Order of two Bloch levels at Γ in a hexagonal lattice with plane group p3m1

A particle in the infinite continuum has H = −∇² + V, with

V = 0.6 C₁ + 0.3 C₂
C₁ = cos x + cos y + cos(x − y)
C₂ = sin(3x − 2y) − sin(3x − y) + sin(2x − 3y) − sin(2x + y) − sin(x − 3y) + sin(x + 2y)

The coordinates are the phases bᵢ·r of the cell's reciprocal basis, so ∇² = ∂x² + ∂x∂y + ∂y², with energies in units of ħ²b₁²/2m. Reciprocal vectors G = (h, j) have integer entries, and |G|² = h² + hj + j².

At Bloch vector k = (0, 0), sector A is odd under (x, y) → (−x + y, y) and (−y, −x). Sector B is even under (−x + y, y) and (−y, −x). Bound their lowest levels, E_A and E_B, and Δ = E_B − E_A.

Bounds are rounded outwards (lower ones down, upper ones up). Percentages, and bounds on Δ for this V, come from the printed numbers.

Term by term V ≥ −(0.6×3 + 0.3×6) = −3.6, and subdividing the cell proves V ≥ v = −2.46.

Sector A has symmetrized waves of kinetic energy 3, 7, 7, …, of which nine are needed.

function | kinetic energy t | mean square
f₁ = sin(2x − y) − sin(x − 2y) − sin(x + y) | 3 | 3/2
f₂ = cos(3x − 2y) − cos(3x − y) − cos(2x − 3y) + cos(2x + y) + cos(x − 3y) − cos(x + 2y) | 7 | 3
f₃ = sin(3x − 2y) + sin(3x − y) − sin(2x − 3y) − sin(2x + y) − sin(x − 3y) − sin(x + 2y) | 7 | 3
f₄ = sin(4x − 2y) − sin(2x − 4y) − sin(2x + 2y) | 12 | 3/2
f₅ = cos(4x − 3y) − cos(4x − y) − cos(3x − 4y) + cos(3x + y) + cos(x − 4y) − cos(x + 3y) | 13 | 3
f₆ = sin(4x − 3y) + sin(4x − y) − sin(3x − 4y) − sin(3x + y) − sin(x − 4y) − sin(x + 3y) | 13 | 3
f₇ = cos(5x − 3y) − cos(5x − 2y) − cos(3x − 5y) + cos(3x + 2y) + cos(2x − 5y) − cos(2x + 3y) | 19 | 3
f₈ = cos(5x − 4y) − cos(5x − y) − cos(4x − 5y) + cos(4x + y) + cos(x − 5y) − cos(x + 4y) | 21 | 3
f₉ = cos(6x − 4y) − cos(6x − 2y) − cos(4x − 6y) + cos(4x + 2y) + cos(2x − 6y) − cos(2x + 4y) | 28 | 3

C₁f₁ = (1/2) f₃
C₂f₁ = (1/2) f₂ − (1/2) f₅ − (1/2) f₇
Vf₁ = 0.15 f₂ + 0.3 f₃ − 0.15 f₅ − 0.15 f₇
C₁f₃ = f₁ + (1/2) f₃ + f₄ + (1/2) f₆
C₂f₃ = −f₂ − f₈ − (1/2) f₉
Vf₃ = 0.6 f₁ − 0.3 f₂ + 0.3 f₃ + 0.6 f₄ + 0.3 f₆ − 0.3 f₈ − 0.15 f₉

So f₁ has energy θ = 3, and squared couplings (after normalization) w₂ = 0.15²×2 = 0.045, w₃ = 0.3²×2 = 0.18, w₅ = 0.15²×2 = 0.045 and w₇ = 0.15²×2 = 0.045. Orthogonal to f₁ and f₃, H ≥ t + v ≥ 7 − 2.46 = 4.54. So E = 2.912 is a lower bound if the Schur complement of H − E on f₁ and f₃ is nonnegative. Each other function lowers that by at most the product of its couplings over t + v − E, which leaves 3/2 × [[a, b], [b, c]], with
a = 0.088 − 0.045/1.628 − 0.045/7.628 − 0.045/13.628 ≥ 0.0511
c = 8.776 − 0.18/1.628 − 0.36/6.628 − 0.18/7.628 − 0.18/15.628 − 0.045/22.628 ≥ 8.574
|b| = |0.6 + 0.09/1.628| ≤ 0.6553
As a > 0 and ac ≥ b², E_A ≥ 2.912. From above, f₁ + u f₃ has energy (3 + 1.2 u + 14.6 u²)/(1 + 2 u²), and u = −0.069 gives E_A ≤ 2.959.

Sector B starts at t = 0, 1, 1, …, of which eight are needed.

function | t | mean square
g₁ = 1 | 0 | 1
g₂ = cos x + cos y + cos(x − y) | 1 | 3/2
g₃ = cos(2x − y) + cos(x − 2y) + cos(x + y) | 3 | 3/2
g₄ = cos 2x + cos 2y + cos(2x − 2y) | 4 | 3/2
g₅ = sin 2x − sin 2y − sin(2x − 2y) | 4 | 3/2
g₆ = sin(3x − 2y) − sin(3x − y) + sin(2x − 3y) − sin(2x + y) − sin(x − 3y) + sin(x + 2y) | 7 | 3
g₇ = sin 3x − sin 3y − sin(3x − 3y) | 9 | 3/2
g₈ = sin(4x − 3y) − sin(4x − y) + sin(3x − 4y) − sin(3x + y) − sin(x − 4y) + sin(x + 3y) | 13 | 3

C₁g₁ = g₂
C₂g₁ = g₆
Vg₁ = 0.6 g₂ + 0.3 g₆
C₁g₂ = (3/2) g₁ + g₂ + g₃ + (1/2) g₄
C₂g₂ = −g₅ − (1/2) g₆ − g₇ + (1/2) g₈
Vg₂ = 0.9 g₁ + 0.6 g₂ + 0.6 g₃ + 0.3 g₄ − 0.3 g₅ − 0.15 g₆ − 0.3 g₇ + 0.15 g₈

Here θ = 0, and w₂ = 0.6²×(3/2) = 0.54 and w₆ = 0.3²×3 = 0.27. Keeping g₁ and g₂, with E = −1.47 below 1 − 2.46:
a = 1.47 − 0.27/6.01 ≥ 1.425
c = 4.605 − 0.54/2.01 − 0.27/3.01 − 0.0675/6.01 − 0.135/8.01 − 0.0675/12.01 ≥ 4.212
|b| = |0.9 + 0.135/6.01| ≤ 0.923
As a > 0 and ac ≥ b², E_B ≥ −1.47. From above, g₁ + u g₂ has energy (1.8 u + 2.4 u²)/(1 + 1.5 u²), and u = −0.32 gives E_B ≤ −0.28.

So far −4.429 ≤ Δ ≤ −3.192, which already puts B lower. Now let P project on a sector's n functions of least kinetic energy, listed above or not. Ritz's upper bound ignores the rest. Schur's lower bound keeps the couplings to them, but lowers V to −2.46 among them. Aronszajn's lowers W = V + 2.46 ≥ 0 to WP(PWP)⁻¹PW, and also bounds the second level, which Temple's inequality needs.

sector | n | Ritz (upper) | Schur | Aronszajn | Temple | (upper − best lower)/splitting | time
A | 1 | 3.00 | 2.85 | 2.86 | 2.79 | 4.2% | 3 ms
A | 3 | 2.944 | 2.932 | 2.932 | 2.914 | 0.36% | 3 ms
A | 8 | 2.93470 | 2.93454 | 2.93454 | 2.93398 | 0.0049% | 3 ms
A | 19 | 2.93456138 | 2.93456100 | 2.93456100 | 2.93455697 | 1.2×10⁻⁵% | 4 ms
B | 1 | 0.00 | −1.78 | −1.59 | no bound | 48% | 3 ms
B | 3 | −0.28 | −0.44 | −0.42 | −1.32 | 4.2% | 3 ms
B | 8 | −0.3580 | −0.3629 | −0.3628 | −0.4247 | 0.15% | 3 ms
B | 19 | −0.361696 | −0.361741 | −0.361740 | −0.363422 | 0.0013% | 4 ms

Hence −3.29630138 ≤ Δ ≤ −3.29625700, and B is lower. Among all the levels at this k (uncertified), E_A is band 13 and E_B is band 1.

First-order perturbation theory gives Δ = −3. Second order gives 3 − 0.225/4 − 0.045/10 − 0.045/16 ≈ 2.93644 for A, which is provably too high, by about 0.057% of |Δ|. For B it gives 0 − 0.54/1 − 0.27/7 ≈ −0.57857, which is provably too low, by about 6.6% of |Δ|.

With λV in place of V, the two unrounded second-order sums predict Δ ≈ −3 − 0.515 λ².

λ | predicted | certified Δ
−1 | −3.52 | [−3.58, −3.57]
0.25 | −3.03 | [−3.03, −3.02]
0.5 | −3.13 | [−3.10, −3.09]
1 | −3.52 | [−3.30, −3.29]
2 | −5.06 | [−3.90, −3.89]
4 | −11.2 | [−5.77, −5.76]